Squares of spin sums for a Heisenberg magnet on a graph of seven sites and ten bonds

Site i has spin sᵢ and spin vector Sᵢ (ħ = 1). Enclose the lowest eigenvalue E₀ of
  (a) H = S₁·S₂ + S₁·S₃ + S₂·S₃ + S₂·S₄ + S₂·S₅ + S₃·S₄ + S₃·S₆ + S₅·S₆ + S₅·S₇ + S₆·S₇, with all spins 5/2
  (b) H = S₁·S₂ + S₁·S₃ − S₂·S₃ + S₂·S₄ + 3S₂·S₅ + S₃·S₄ + 3S₃·S₆ + S₅·S₆ + S₅·S₇ + S₆·S₇, with all spins 5/2

Bounds are rounded outwards (lower ones down, upper ones up). Percentages come from the rounded numbers as printed, and those for product states are rounded up.

(a) Each Sᵢ² is a number, so any diagonal may be added to the matrix of couplings. The diagonal (2, 2, 2, 2, 2, 2, 1) makes it positive semidefinite:
  2H + 2S₁² + 2S₂² + 2S₃² + 2S₄² + 2S₅² + 2S₆² + S₇² = (S₅ + S₆ + S₇)² + (S₂ + S₅)² + (S₃ + S₆)² + (1/2)(2S₁ + S₂ + S₃)² + (1/2)(S₂ + S₃ + 2S₄)².
So E₀ ≥ −[2·(35/4) + 2·(35/4) + 2·(35/4) + 2·(35/4) + 2·(35/4) + 2·(35/4) + 35/4]/2 = −455/8 = −56.875. Not every square can vanish:
  (S₅ + S₆ + S₇)² ≥ 3/4, as its spin is at least 1/2.
  (2S₁ + S₂ + S₃)² ≥ 5. With A = S₁ and B = S₂ + S₃ it equals 2(A + B)² + 2A² − B², which is least when A + B, A and B have the spins 3/2, 5/2 and 4.
  (S₂ + S₃ + 2S₄)² ≥ 5. With A = S₂ + S₃ and B = S₄ it equals 2(A + B)² − A² + 2B², which is least when the spins are 3/2, 4 and 5/2.
This adds [3/4 + (1/2)·5 + (1/2)·5]/2, and E₀ ≥ −54.

For an upper bound, take coherent spins in a plane, with sites 1 to 7 at 0°, 150°, 210°, 0°, 300°, 60°, 180°. Each bond gives its coupling times sᵢsⱼ times a cosine. Leaving out any zeros, ⟨H⟩ = (25/4)·(−√3/2) + (25/4)·(−√3/2) + (25/4)·(1/2) + (25/4)·(−√3/2) + (25/4)·(−√3/2) + (25/4)·(−√3/2) + (25/4)·(−√3/2) + (25/4)·(−1/2) + (25/4)·(−1/2) + (25/4)·(−1/2) = −25/4 − 75√3/4 ≤ −38.7259. For classical vectors of lengths sᵢ the same identity gives H ≥ −325/8, so no product state is more than 5.0% deeper.

To do better, take the state with
  S₂ + S₇ (spin 5) and S₅ coupled to spin 5/2 down, with scalar product −15 and ⟨S₂ᶻ⟩ = ⟨S₇ᶻ⟩ = −15/7, ⟨S₅ᶻ⟩ = 25/14
  S₃ and S₁ + S₄ + S₆ (spin 15/2) coupled to spin 5 up, with scalar product −85/4 and ⟨S₁ᶻ⟩ = ⟨S₄ᶻ⟩ = ⟨S₆ᶻ⟩ = 85/36, ⟨S₃ᶻ⟩ = −25/12
In a group of sites at its largest spin p, Sᵢ acts as sᵢ/p times the group's spin, and an inner bond gives sᵢsⱼ. The moments follow from a rule: if spins p and q are coupled to total spin S with Sᶻ = S, the first has the mean z component [S(S+1) + p(p+1) − q(q+1)]/(2S + 2). A bond between separate factors of the state gives ⟨Sᵢᶻ⟩⟨Sⱼᶻ⟩. This gives ⟨H⟩ = (85/36)·(−15/7) − 85/12 + (−15/7)·(−25/12) + (−15/7)·(85/36) − 15/2 − 85/12 − 85/12 + (25/14)·(85/36) − 15/2 + (85/36)·(−15/7) ≤ −42.7480.

Hence −54 ≤ E₀ ≤ −42.7480, a gap of 26% of the trial energy's depth below the spectrum's mean (at 0).

(b) The diagonal (2, 6, 6, 2, 3, 3, 2) makes the couplings positive semidefinite:
  2H + 2S₁² + 6S₂² + 6S₃² + 2S₄² + 3S₅² + 3S₆² + 2S₇² = (1/2)(2S₁ + S₂ + S₃)² + (1/2)(S₂ + S₃ + 2S₄)² + (1/2)(S₅ + S₆ + 2S₇)² + (1/5)(5S₂ − 2S₃ + 3S₅)² + (1/10)(6S₃ + S₅ + 5S₆)² + (3/5)(S₃ + S₅)².
So E₀ ≥ −[2·(35/4) + 6·(35/4) + 6·(35/4) + 2·(35/4) + 3·(35/4) + 3·(35/4) + 2·(35/4)]/2 = −105. Also
  (2S₁ + S₂ + S₃)² ≥ 5. With A = S₁ and B = S₂ + S₃ it equals 2(A + B)² + 2A² − B², which is least when the spins are 3/2, 5/2 and 4.
  (S₂ + S₃ + 2S₄)² ≥ 5. With A = S₂ + S₃ and B = S₄ it equals 2(A + B)² − A² + 2B², which is least when the spins are 3/2, 4 and 5/2.
  (S₅ + S₆ + 2S₇)² ≥ 5. With A = S₅ + S₆ and B = S₇ it equals 2(A + B)² − A² + 2B², which is least when the spins are 3/2, 4 and 5/2.
This adds [(1/2)·5 + (1/2)·5 + (1/2)·5]/2, and E₀ ≥ −405/4 = −101.25.

For an upper bound, take coherent spins in a plane, with sites 1 to 7 at 0°, 180°, 180°, 0°, 0°, 0°, 180°. Then ⟨H⟩ = (25/4)·(−1) + (25/4)·(−1) − 25/4 + (25/4)·(−1) + (75/4)·(−1) + (25/4)·(−1) + (75/4)·(−1) + 25/4 + (25/4)·(−1) + (25/4)·(−1) = −75. For classical vectors the same identity gives H ≥ −75, so this is a classical ground state.

To do better, take the state with
  S₂ + S₃ + S₇ (spin 15/2) and S₁ + S₄ + S₅ + S₆ (spin 10) coupled to spin 5/2 up, with scalar product −165/2 and ⟨S₁ᶻ⟩ = ⟨S₄ᶻ⟩ = ⟨S₅ᶻ⟩ = ⟨S₆ᶻ⟩ = 55/28, ⟨S₂ᶻ⟩ = ⟨S₃ᶻ⟩ = ⟨S₇ᶻ⟩ = −25/14
This gives ⟨H⟩ = −55/8 − 55/8 − 25/4 − 55/8 + 3·(−55/8) − 55/8 + 3·(−55/8) + 25/4 − 55/8 − 55/8 = −165/2 = −82.5.

Hence −101.25 ≤ E₀ ≤ −82.5, a gap of 23% of the trial energy's depth below the spectrum's mean (at 0).